Ground state of 27 particles with the Coulomb repulsion 1/r on a cone

27 identical classical particles lie on the cone z = 2ρ, ρ ≤ 1 (ρ is the distance from the z axis). Each of the 351 pairs adds v = 1/r, with r the straight-line distance. Enclose the lowest energy E₀ over all configurations.

Bounds are rounded outwards (lower ones down, upper ones up). Gaps come from the printed bounds.

The tangent in r² at r = 1.8 gives v ≥ 0.83333 − 0.085734r² (rounded outwards). All points lie in a ball of squared radius 1.5625, so Σ_pairs r² ≤ 1139.0625, and E₀ ≥ 194. A regular 27-gon at ρ = 1 has the distances 0.232, 0.461, 0.684, 0.898, 1.099, 1.286, 1.455, 1.604, 1.732, 1.836, 1.916, 1.97, 1.997. Unrounded, they give v = 4.31, 2.17, 1.46, 1.11, 0.910, 0.778, 0.687, 0.623, 0.577, 0.545, 0.522, 0.508, 0.501, so E₀ ≤ 397.0.

The best of 600 numerical descents (point group Cs), with its particles grouped by place on the meridian, and with distances and energies from the unrounded positions:
particles | ρ | z | azimuths φ (°) | nearest r | Σv within
1 | 0 | 0 | – | 0.318 | 0
1 | 0.142 | 0.284 | 348 | 0.318 | 0
1 | 0.208 | 0.415 | 168 | 0.373 | 0
3 | 0.396 | 0.792 | 92 243 348 | 0.55 to 0.57 | 4.50
1 | 0.63 | 1.261 | 168 | 0.668 | 0
5 | 0.69 to 0.71 | 1.37 to 1.43 | 49 111 225 287 348 | 0.66 to 0.7 | 10.28
15 | 1 | 2 | 0 24 48 72 96 120 144 168 191 215 240 264 288 312 336 | 0.41 to 0.42 | 101.46
Pairs between rows add 186.44. The total, verified and rounded up, gives E₀ ≤ 302.68.

Let K(x, x′) = Σ_m K_m(s, s′) cos m(φ − φ′), s being the place on the meridian. If each K_m is a positive semidefinite form in a few functions of s, then Σ_ij K, with i = j included, is a sum of squares. Subtracting it and sharing the one-body terms among the pairs gives E₀ ≥ 351 min [v − 2K(x, x′) + W(x) + W(x′)] with W = −K(x, x)/26. With functions adapted to the trial configuration above, a semidefinite program picks K at sampled positions, and the minimum is then bounded rigorously on small cells that cover all positions. Its dual, the relaxed optimum, is a pair distribution that no configuration need have. The table gives its (uncertified) particle count and mean z in zones cut midway between the rows above. Gaps are relative to 27a|v′(a)| = 64.9, with a = 0.416 the median nearest distance.
functions for m = 0, 1, … | relaxed optimum | lower bound | gap | seconds
5 3 1 1 | 2.61 at ≈0, 0.01 at 0.29, 0.26 at 0.48, 2.63 at 0.85, 2.26 at 1.12, 0.03 at 1.55, 19.2 at 1.99 | 269.3 | 51% | 7.3
7 4 3 2 2 1 | 1.75 at ≈0, 0.16 at 0.32, 1.66 at 0.5, 1.27 at 0.72, 3.33 at 1.14, 0.81 at 1.44, 18.02 at 2 | 289.8 | 20% | 7.4
9 7 5 4 3 3 2 1 1 | 1.44 at ≈0, 0.08 at 0.28, 1.86 at 0.43, 2.33 at 0.83, 2.19 at 1.22, 2.65 at 1.38, 16.45 at 2 | 298.74 | 6.1% | 9.5
12 10 9 7 6 6 4 4 3 2 2 1 1 | 1.13 at ≈0, 1.32 at 0.33, 0.57 at 0.45, 2.76 at 0.78, 1.42 at 1.19, 4.19 at 1.39, 15.61 at 2 | 301.91 | 1.2% | 19
13 12 11 10 9 7 7 6 5 4 3 3 2 1 1 1 | 1.02 at ≈0, 1.1 at 0.3, 0.91 at 0.43, 2.99 at 0.8, 1.07 at 1.27, 4.43 at 1.39, 15.48 at 2 | 302.14 | 0.83% | 30

A harmonic costs nothing on a thin ring where its own sum vanishes. On the trial's largest row, the unrounded angles give Σ_ij cos m(φ − φ′) = 0.002, 0.0009, 0.01, 0.0006, 0.0003, 0.003, 3×10⁻⁶, 2×10⁻⁷, 0.01, 0.0007, 0.003, 0.1, 0.04, 0.46 for m = 1 to 14. Most of the best kernel's gap of 0.54 is lost in passing from sampled positions to whole cells.

The number n of particles with z < 1.6875 is 12 in the trial and 11.52 in the best kernel's relaxed optimum. Once n is fixed, pairs with two, one or no particles there can have separate minima. For n = 12 a new kernel gives 66 × 0.868858 + 180 × 0.869914 + 105 × 0.843739 ≥ 302.52. One more kernel is made for n = 0 to 11 together and one for n = 13 to 27 together (80 s in all), and each n takes the best bound from any kernel, the earlier ones included:
n | E, at least
0 to 9 | 303.34
10 | 302.94
11 | 302.53
12 | 302.52
13 | 303.24
14 | 304.33
15 to 27 | 305.43
Bounds above 302.68 rule out all but n = 11 and 12 for a ground state. In all, 302.52 ≤ E₀ ≤ 302.68, a gap of 0.25% against the tangent's 167%.